Ground-state positivity for a multi-spin Ising model in a transverse field on a graph of five sites and seven bonds

Each site has a spin ½ with Pauli matrices X, Y, Z, and a string is a product of these. Without a trial state, bound ⟨O⟩ from below in every ground state, for
  (a) H = −Z₁Z₂Z₃ − Z₁Z₂Z₄ − Z₁Z₃Z₄ − Z₂Z₃Z₄ − 3X₁ − 3X₂ − 3X₃ − X₄ − 4X₅
    O = X₁
  (b) H = Z₁Z₂Z₃ + Z₁Z₂Z₄ + Z₁Z₃Z₄ − 3Z₂Z₃Z₄ − 4X₁ − 2X₂ − 2X₃ − 5X₄ − 5X₅
    O = X₄

Lower bounds are rounded down. Percentages come from the rounded numbers as printed.

(a) No operator A can lower a ground state's energy E₀, so ⟨A†[H, A]⟩ = ⟨A†(H − E₀)A⟩ ≥ 0. Write Re for the Hermitian part. Squares have nonnegative means in any state. Take
  A₁ = 4Z₁ − 3iY₁
    [H, A₁] = 6X₁Z₂Z₃ + 6X₁Z₂Z₄ + 6X₁Z₃Z₄ + 24iY₁ − 18Z₁
    Re(A₁†[H, A₁]) = −144 + 18Z₁Z₂Z₃ + 18Z₁Z₂Z₄ + 18Z₁Z₃Z₄ + 150X₁
  A₂ = 9Y₁ + 6iZ₁ − 2iX₁Z₂Z₃ − 2iX₁Z₂Z₄ − 2iX₁Z₃Z₄
    A₂†A₂ = 129 − 108X₁ − 36Z₁Z₂Z₃ − 36Z₁Z₂Z₄ − 36Z₁Z₃Z₄ + 8Z₃Z₄ + 8Z₂Z₄ + 8Z₂Z₃
Let W = 2Re(A₁†[H, A₁]) + A₂†A₂, and compare it with O term by term:
operator | coefficient in W | in 192·O
X₁ | 2·150 − 108 = 192 | 192
Z₁Z₂Z₃ | 2·18 − 36 = 0 | 0
Z₁Z₂Z₄ | 2·18 − 36 = 0 | 0
Z₁Z₃Z₄ | 2·18 − 36 = 0 | 0
Z₃Z₄ | 8 | 0
Z₂Z₄ | 8 | 0
Z₂Z₃ | 8 | 0
1 | 2·(−144) + 129 = −159 | 0
So 192·O = W + 159 − 8Z₃Z₄ − 8Z₂Z₄ − 8Z₂Z₃. As ⟨W⟩ ≥ 0 and no string's mean exceeds 1 in size, ⟨O⟩ ≥ (159 − 8 − 8 − 8)/192 = 45/64 ≥ 0.7031.

Numerically (uncertified) the mean is 0.971, of which the bound proves 72%.

(b) Take
  A₁ = 3Z₄ − 2iY₄
    [H, A₁] = −4Z₁Z₂X₄ − 4Z₁Z₃X₄ + 12Z₂Z₃X₄ + 30iY₄ − 20Z₄
    Re(A₁†[H, A₁]) = −120 − 8Z₁Z₂Z₄ − 8Z₁Z₃Z₄ + 24Z₂Z₃Z₄ + 130X₄
  A₂ = 5X₄ − 5Z₂Z₃Z₄ + 7iZ₂Z₃Y₄
    A₂†A₂ = 99 − 70Z₂Z₃Z₄ − 70X₄
Let W = 3Re(A₁†[H, A₁]) + A₂†A₂:
operator | in W | in 320·O
X₄ | 3·130 − 70 = 320 | 320
Z₁Z₂Z₄ | 3·(−8) = −24 | 0
Z₁Z₃Z₄ | 3·(−8) = −24 | 0
Z₂Z₃Z₄ | 3·24 − 70 = 2 | 0
1 | 3·(−120) + 99 = −261 | 0
So 320·O = W + 261 + 24Z₁Z₂Z₄ + 24Z₁Z₃Z₄ − 2Z₂Z₃Z₄. Thus ⟨O⟩ ≥ (261 − 24 − 24 − 2)/320 = 211/320 ≥ 0.6593.

Numerically the mean is 0.937, of which the bound proves 70%.